Inner projections for two particles on a sphere around a magnetic monopole, with Lorentzian repulsion

Two charged particles on a sphere that is pierced evenly by four flux quanta have H = ½(π₁² + π₂²) + V, with V = 30/(0.25 + r²) along the chord r, for unit radius. The π are kinetic momenta, every Landau level is kept, and there is no Zeeman term. E is the lowest level with total angular momentum 0, whose states are spatially symmetric.

Bounds are rounded outwards (lower ones down, upper ones up). Gaps come from the printed numbers.

Write the state as f(r) times the free state in the lowest Landau level. On f, H = 2 + K + V, and means ⟨…⟩ have the weight r⁹ on [0, 2]. Here Krᵏ = ¼k(k + 10) rᵏ − k(k + 8) rᵏ⁻², so Kr² = −20 + 6r² and Kr³ = −33r + (39/4)r³. Its levels are 0, 6, 14, 24, … ⟨Krᵏ⟩ = 0 and ⟨r⟩ = 20/11 give ⟨r²⟩ = 10/3, ⟨r³⟩ = 80/13, ⟨r⁴⟩ = 80/7, ⟨r⁵⟩ = 64/3, ⟨r⁶⟩ = 40, ⟨r⁷⟩ = 1280/17 and ⟨r⁸⟩ = 1280/9.

Schwarz's inequality gives V ≥ |g⟩⟨g|/⟨g²/V⟩ for any g. Choosing g = (K − ε)f makes this weaker repulsion solvable: it lifts as many of K's levels above ε as the quadratic form G = ⟨fg⟩ + ⟨g²/V⟩ has negative directions. Try f = 1, with Kf = 0 and 1/V = (0.25 + r²)/30:
⟨(0.25 + r²)f²⟩ = ⟨1/4 + r²⟩ = 1/4 + 10/3 = 43/12.
So G = (43/360)ε² − ε, negative from 0 to 8.372. K's next level is 6, so this proves only E − 2 ≥ 6.

At ε = 8.3, two levels must be lifted:
f = 1 − 0.17r² − 0.062r³
g = −4.9 + 2.046r + 0.391r² − 0.0899r³
⟨fg⟩ ≈ −0.1017
⟨g²/V⟩ ≈ 0.03233;
f = 1 + 7.4r² + 4.1r³
g = −156.3 − 135.3r − 17.02r² + 5.945r³
⟨fg⟩ ≈ −21737.1343
⟨g²/V⟩ ≈ 21737.1188.
G ≈ [[−0.06937, −0.00188], [−0.00188, −0.0155]] is negative definite, so E − 2 ≥ 8.3. Bazley's projection on 1, 2, 4 and 8 of K's eigenfunctions gives 6.000, 8.29950, 8.30000559 and 8.300006209.

Building f from the first n of 1, r², r³, …, with Rayleigh–Ritz in the same, encloses E − 2. Gaps are relative to V's shift of this level, about 8.30.
n | lower | upper | gap | time
2 | 8.2995 | 8.3012 | 0.020% | 10 ms
3 | 8.30000574 | 8.30000666 | 1.1×10⁻⁵% | 50 ms
4 | 8.30000620914 | 8.30000620970 | 6.7×10⁻⁹% | 10 ms
So 10.30000620914 ≤ E ≤ 10.30000620970.